Weighted clusters for a compass-type model on a 1/2-depleted body-centred cubic lattice, K = (−1, −0.2)

Spins 1/2 with Pauli matrices σ = (X, Y, Z) sit on an infinite body-centred cubic lattice with 1/2 of its sites removed. Its 3D cell has four sites (A1, A2, B1, B2), and B1(0,1,−1) is B1 shifted by (0,1,−1) cells. Each cell's six bonds form two symmetry classes:
class 1, K₁ = −1: x-bonds A1–B1(0,1,−1), A1–B2; y-bonds A2–B1, A2–B2(−1,0,0) (making chains)
class 2, K₂ = −0.2: z-bonds A1–A2, A1–A2(0,0,−1) (making chains)
H = Σ K σᵞᵢσᵞⱼ counts each bond once. Here γ is the bond's own axis. Bound the ground-state energy per site, e.

Bounds are rounded outwards (lower ones down, upper ones up). Gaps and percentages come from the printed numbers.

Let k₁, k₂ be the means of ⟨σᵞσᵞ⟩ over each class. Then e = −k₁ − 0.1 k₂. A symmetry that permutes the bonds' axes permutes X, Y and Z with them, by a rotation that includes time reversal if the permutation is odd. A site's half of its bonds splits by axis into anticommuting sums, with norms (1, 0.2) at A1 and (0.5, 0.5) at B1. Their squares add, so e ≥ −(1/2)√(1² + 0.2²) − (1/2)√(0.5² + 0.5²) ≥ −0.8635.

Any state bounds e from above. These repeat a unit along the given cell vectors, perhaps with commuting or disjoint gates on top, so that interval arithmetic can evaluate them on the infinite lattice.
optimized unit | repeated by | e ≤
four unentangled spins | (1,0,0) (0,1,0) (0,0,1) | −0.7071
four spins with 6 commuting gates exp(−iθSᶻSᶻ), one a bond, in local axes | (1,0,0) (0,1,0) (0,0,1) | −0.7106
one 16-site cluster | (1,0,1) (1,0,−1) (1,−2,0) | −0.7071
one 16-site cluster joined by one 4-site gate | (2,−2,0) (1,0,1) (0,1,−1) | −0.7190

For Anderson's cluster bound, spread one cell's total couplings, −4 for k₁ and −0.4 for k₂, over the matching terms in a cluster, to make an operator W. Averaged over its symmetry copies, ⟨W⟩ = 4e in the ground state, so e ≥ λ/4 for its lowest eigenvalue λ. The weights can be tuned, and other terms added with weights that cancel over equivalent places, since neither changes that average. These are six of 50 clusters tried with tuned weights, each the best trade-off of bound and simplicity in its size range, except V, picked as a weaker contrast:
I, B1 with its two neighbours and two further sites: B1, A2, A1(0,−1,1), A1(0,0,1), A2(0,−1,0)
II, a class-1 bond with its four neighbours and one further site: A1, B1(0,1,−1), A2(0,0,−1), B2, A2, A2(0,1,−1), B1(0,0,−1)
III, A1 with its four neighbours and four further sites: A1, A2, A2(0,0,−1), B2, B1(0,1,−1), B1(0,0,−1), B2(−1,0,0), A2(1,0,0), A2(0,1,−1)
IV, A1 with its four neighbours and six further sites: A1, A2, A2(0,0,−1), B2, B1(0,1,−1), B1(0,0,−1), B2(−1,0,0), A2(1,0,0), A2(0,1,−1), A1(1,0,0), A1(0,1,0)
V, A1 with its four neighbours and six further sites: A1, A2, A2(0,0,−1), B2, B1(0,1,−1), B1(0,0,−1), B2(−1,0,0), B1, B2(−1,0,−1), A1(0,0,1), A1(0,0,−1)
VI, A1 with its four neighbours and eight further sites: A1, A2, A2(0,0,−1), B2, B1(0,1,−1), B1(0,0,−1), B2(−1,0,0), A1(0,0,1), A1(0,0,−1), A2(1,0,0), A2(0,1,−1), A1(1,0,0), A1(0,1,0)

The table has certified lower bounds on e, with the number of free weights in brackets. The gap is from a row's best bound to the best trial state's energy, relative to that energy's magnitude, 0.7190.
cluster | sites | bonds by class | equal weights | tuned weights | added pair terms | added four-site terms | gap | seconds
I | 5 | 2+2 | −0.7589 | none free | −0.7589 (1) | none free | 5.5% | <0.1
II | 7 | 4+2 | −0.8591 | −0.7529 (4) | −0.7529 (24) | not run | 4.7% | 0.1
III | 9 | 6+2 | −0.8126 | −0.7454 (2) | −0.7454 (12) | not run | 3.7% | 0.2
IV | 11 | 6+4 | −0.8431 | −0.7454 (3) | −0.7454 (24) | not run | 3.7% | 1
V | 11 | 6+4 | −1.0029 | −1.0026 (3) | −1.0026 (41) | not run | 39% | 1
VI | 13 | 6+6 | −0.8315 | −0.7451 (4) | −0.7417 (42) | not run | 3.2% | 65
On VI, tuned weights close 77% of the gap from −0.8315 and added pair terms 3.0%. The 9 sites of III beat the 11 of V by 0.2572.

Number the sites of III from 1 to 9. Each row's terms share its weight evenly.
for | terms | equal weight | mean in a ground state of that W | tuned weight
k₁ | 1–4, 1–5 | −4/3 | 0.687 | −2.1
k₁ | 2–7, 3–6 | −4/3 | 0.984 | −0.2
k₁ | 4–8, 5–9 | −4/3 | 0.720 | −1.7
k₂ | 1–2, 1–3 | −0.4 | 0.157 | −0.4
Equal weights let k₁ be 0.687 on 1–4 but 0.984 on the equivalent 2–7. Tuning gives these two terms the weights −1.1 and −0.10, and both means become 0.704 in a mixture of the tuned W's lowest states. With these rounded weights, interval Cholesky factorization proves W ≥ −2.9820, so e ≥ −0.7455. The table's −0.7454 comes from a separate certificate, with the weights tuned to seven decimals.

The best lower bound is the table's entry for VI with added pair terms, whose certificate isn't printed. So −0.7417 ≤ e ≤ −0.7190, which is 0.0119 to 0.0346 below the unentangled state's −0.7071. Diagonalizing 16 sites with periods (1,1,0) (1,−1,1) (1,−1,−1) gives an uncertified −0.7357.
uncertified mean | optimum of cluster VI | best trial state | difference × coefficient in e
k₁ | 0.7040 | 0.7047 | −0.0007
k₂ | 0.3757 | 0.1434 | 0.0232
The last column adds up to 0.0225, which differs from cluster VI's gap of 0.0227 owing to rounding.

Retuning cluster IV, without added terms, at other values of K₂ gives these bounds, beside its uncertified means:
K₂ | e ≥ | k₁ | k₂
−0.8 | −0.8908 | 0.67 | 0.55
−0.6 | −0.8376 | 0.68 | 0.51
−0.4 | −0.7891 | 0.70 | 0.46
0 | −0.7072 | 0.71 | −0.03
0.2 | −0.7454 | 0.70 | −0.41
0.6 | −0.8376 | 0.68 | −0.51
Used as a trial state at another K₂, the original ground state has energy e + (0.5 k₂)(K₂ + 0.2), which can't be below that row's bound. Since e ≤ −0.7190, K₂ = 0 gives k₂ ≥ (−0.7072 + 0.7190)/0.1 ≥ 0.118 and K₂ = −0.8 gives k₂ ≤ (−0.8908 + 0.7190)/(−0.3) ≤ 0.573.